Electrons at fillings 1/4, 2/5 and 2/3 of a Landau level that is 75% n = 1 and 25% n = 0, between two metal gates

Spin-polarized electrons on the infinite plane are confined to a Landau level that is 75% n = 1 and 25% n = 0, with ν particles per flux quantum. Lengths are in magnetic lengths ℓ, and energies in e²/ℓ. Metal planes lie at distance 1.5 on both sides. The pair potential is v(r) = Σⱼ (−1)ʲ/√(r² + 9j²), summed over all integers j, with transform v̂(k) = 2π tanh(1.5k)/k. The level's form factor is F = 1 − (3/8)x, with x = k². We bound ε, the least interaction energy per particle less the uniform mean field, in this projected model.

Bounds are rounded outwards: lower ones and their terms down, and upper ones (the trial states' energies) up. Gaps and percentages come from the printed numbers.

The guiding centres Rⱼ have a structure factor s = ⟨|Σⱼ exp(ik·Rⱼ)|²⟩/N ≥ 0, averaged over angles and without the mean density's peak. Write x = k² and [f] = ∫s f exp(−x/2) dx. A particle has on average aₘ = 2ν − 2(−1)ᵐ + [Lₘ] ≥ 0 partners of relative angular momentum m, with Laguerre's Lₘ(x). The statistics make aₘ = 0 for even m. Pairs of holes can't be negative in number either, so aₘ ≥ 8 − 4/ν for odd m. With U = (1 − (3/8)x)² v̂/(4π), ε = ε₀ + [U]/2, where ε₀ = −½∫U exp(−x/2) dx = −0.24076, rounded down. Since s ≥ 0, any W ≤ U has [W] ≤ [U]. A certificate is a W whose moment the constraints bound from below. Interval arithmetic proves each inequality for all x > 0.

Those are the pair constraints. For three-fermion operators O, ⟨O†O + OO†⟩ ≥ 0 gives matrix conditions on the same unknowns. T2 is for a pair with odd m and a hole with angular momentum j about it, up to some m + j. Its diagonal is aₘ/4 + [ψ] ≥ 1, where ψ = 2(i!/(i + l)!) xˡ Lᵢ⁽ˡ⁾(x)² exp(−x/2), i = min(m, j) and l = |m − j|. T1 is for three particles, up to some total angular momentum, and starts with 3a₁ + a₃ ≥ 16 − 16/(3ν).

ν = 1/4. Use T2 for m = 1 and j = 2, with ψ = x(2 − x)² exp(−x/2).
W = 0.1594L₀ + 0.07625L₁ + 0.06L₂ + 0.0053L₃ + 0.0238ψ = 0.30095 − 0.21215x + 0.0759x²/2 − 0.0053x³/6 + 0.0238ψ ≤ U

x | 0.5 | 1 | 2 | 4 | 7.1 | 10.9 | 15
U | 0.3669 | 0.1768 | 0.0215 | 0.0622 | 0.5183 | 1.444 | 2.761
W | 0.2251 | 0.1403 | 0.0214 | 0.0546 | 0.5178 | 1.442 | 2.710

So [W] = 0.2995 − 0.6019ν + 0.0703a₁ + 0.0053a₃ + 0.0238(a₁/4 + [ψ] − 1), and ε ≥ −0.24076 + 0.07451 = −0.16625.

ν = 2/5.
W = 0.1372L₀ + 0.0558L₁ + 0.0637L₂ + 0.0103L₃ − 0.0001L₄ = 0.2669 − 0.2137x + 0.094x²/2 − 0.0099x³/6 − 0.0001x⁴/24 ≤ U

x | 0.5 | 1 | 2 | 2.8 | 4 | 7.2 | 10 | 15
U | 0.3669 | 0.1768 | 0.0215 | 0.0007 | 0.0622 | 0.5382 | 1.196 | 2.761
W | 0.1716 | 0.0985 | 0.0142 | 0.0005 | 0.0574 | 0.5377 | 1.138 | 1.857

So [W] ≥ 0.08334 + 0.0249a₁ + 0.0103(3a₁ + a₃ − 8/3), and ε ≥ −0.24076 + 0.04167 = −0.19909.

ν = 2/3. Use T2 for m = 1 and j = 2, with ψ = x(2 − x)² exp(−x/2). The optimum with pair constraints alone violates it, with a₁/4 + [ψ] = 0.925.
W = 0.1444L₀ + 0.06595L₁ + 0.0568L₂ + 0.0047L₃ + 0.021ψ = 0.27185 − 0.19365x + 0.0709x²/2 − 0.0047x³/6 + 0.021ψ ≤ U

x | 0.5 | 1 | 2.4 | 4 | 5.7 | 12.5
U | 0.3669 | 0.1768 | 0.0032 | 0.0622 | 0.2706 | 1.923
W | 0.2022 | 0.1256 | 0.0029 | 0.0598 | 0.2695 | 1.916

So [W] ≥ 0.05043 + 0.0472(a₁ − 2) + 0.0002(a₃ − 2) + 0.021(a₁/4 + [ψ] − 1) + 0.0045(3a₁ + a₃ − 8), and ε ≥ −0.24076 + 0.02521 = −0.21555.

Upper bounds come from Hartree–Fock states. Uniform occupation gives νε₀, and each density wave adds its direct energy less its exchange. Laughlin's 1/p state has aₘ = 0 for m < p, so its energy is at most the largest that the constraints then allow. One crystal that converged poorly, and one with nearly the same aₘ as another, are left out.

State | ν = 1/4 | ν = 2/5 | ν = 2/3
uniform occupation | −0.0601 | −0.0963 | −0.1605
stripes | −0.1240 (period 4.5) | −0.1567 (period 4.2) | −0.1925 (period 4.3)
triangular Wigner crystal | −0.1446 | −0.1667 | −0.2003 (of holes)
Laughlin fluid | −0.0774 (1/3 with quasiholes) | – | –
triangular crystal of 2-particle bubbles | – | −0.1519 | −0.1859 (of holes)
triangular crystal of 3-particle bubbles | – | −0.1266 | −0.1677 (of holes)
domains of Laughlin's 1/3 and 2/3 | – | −0.1234 | −0.1903

Optimized lower bounds follow, first from the pair constraints up to a given m, and last with one group of them left out.

Constraints | ν = 1/4 | ν = 2/5 | ν = 2/3 | Time
s ≥ 0 alone | −0.2408 | −0.2408 | −0.2408 | –
m ≤ 1 | −0.2408 | −0.2408 | −0.2408 | 0.02 s
m ≤ 3 | −0.1676 | −0.2073 | −0.2170 | 0.03 s
m ≤ 5 | −0.1631 | −0.2027 | −0.2170 | 0.05 s
m ≤ 7 | −0.1631 | −0.2027 | −0.2170 | 0.05 s
m ≤ 11 | −0.1627 | −0.2011 | −0.2161 | 0.07 s
m ≤ 15 | −0.1623 | −0.2010 | −0.2157 | 0.1 s
m ≤ 19 | −0.1623 | −0.2010 | −0.2157 | 0.1 s
pairs and T1 to 15 | −0.1623 | −0.1969 | −0.2157 | 0.2 s
pairs and T2 to 4 | −0.1623 | −0.2010 | −0.2146 | 0.1 s
pairs and T2 to 10 | −0.1610 | −0.1896 | −0.2104 | 0.4 s
pairs and T1 to 15 and T2 to 16 | −0.1583 | −0.1889 | −0.2099 | 1.1 s
m ≤ 19 without the statistics' zeros | −0.1627 | −0.2068 | −0.2167 | –
m ≤ 19 without aₘ ≥ 0 | −0.1950 | −0.2042 | −0.2157 | –
m ≤ 19 without hole pairs | – | – | −0.2205 | –

With gaps relative to the best trial state's gain over uniform occupation:
At ν = 1/4, −0.1583 ≤ ε ≤ −0.1446 (16%); T1 and T2 close 23% of the gap that pairs leave.
At ν = 2/5, −0.1889 ≤ ε ≤ −0.1667 (32%); T1 and T2 close 35% of the gap that pairs leave.
At ν = 2/3, −0.2099 ≤ ε ≤ −0.2003 (24%); T1 and T2 close 38% of the gap that pairs leave.

The first amplitudes at the relaxations' optima are uncertified, and 0 means under 0.0005.

m | 1 | 3 | 5 | 7
pseudopotential Vₘ | 0.166 | 0.0558 | 0.0178 | 0.00728
ν = 1/4: aₘ with pair constraints | 0 | 0 | 0.60 | 5.27
with T1 and T2 | 0 | 0 | 2.23 | 1.32
in the best trial state | 0.06 | 0.54 | 1.42 | 1.78
ν = 2/5: aₘ with pair constraints | 0 | 2.04 | 4.33 | 0.11
with T1 and T2 | 0.12 | 2.61 | 2.17 | 1.18
in the best trial state | 0.58 | 2.01 | 2.11 | 1.28
ν = 2/3: aₘ with pair constraints | 2.00 | 2.19 | 4.48 | 2.44
with T1 and T2 | 2.00 | 2.72 | 3.23 | 2.70
in the best trial state | 2.14 | 2.70 | 3.04 | 2.76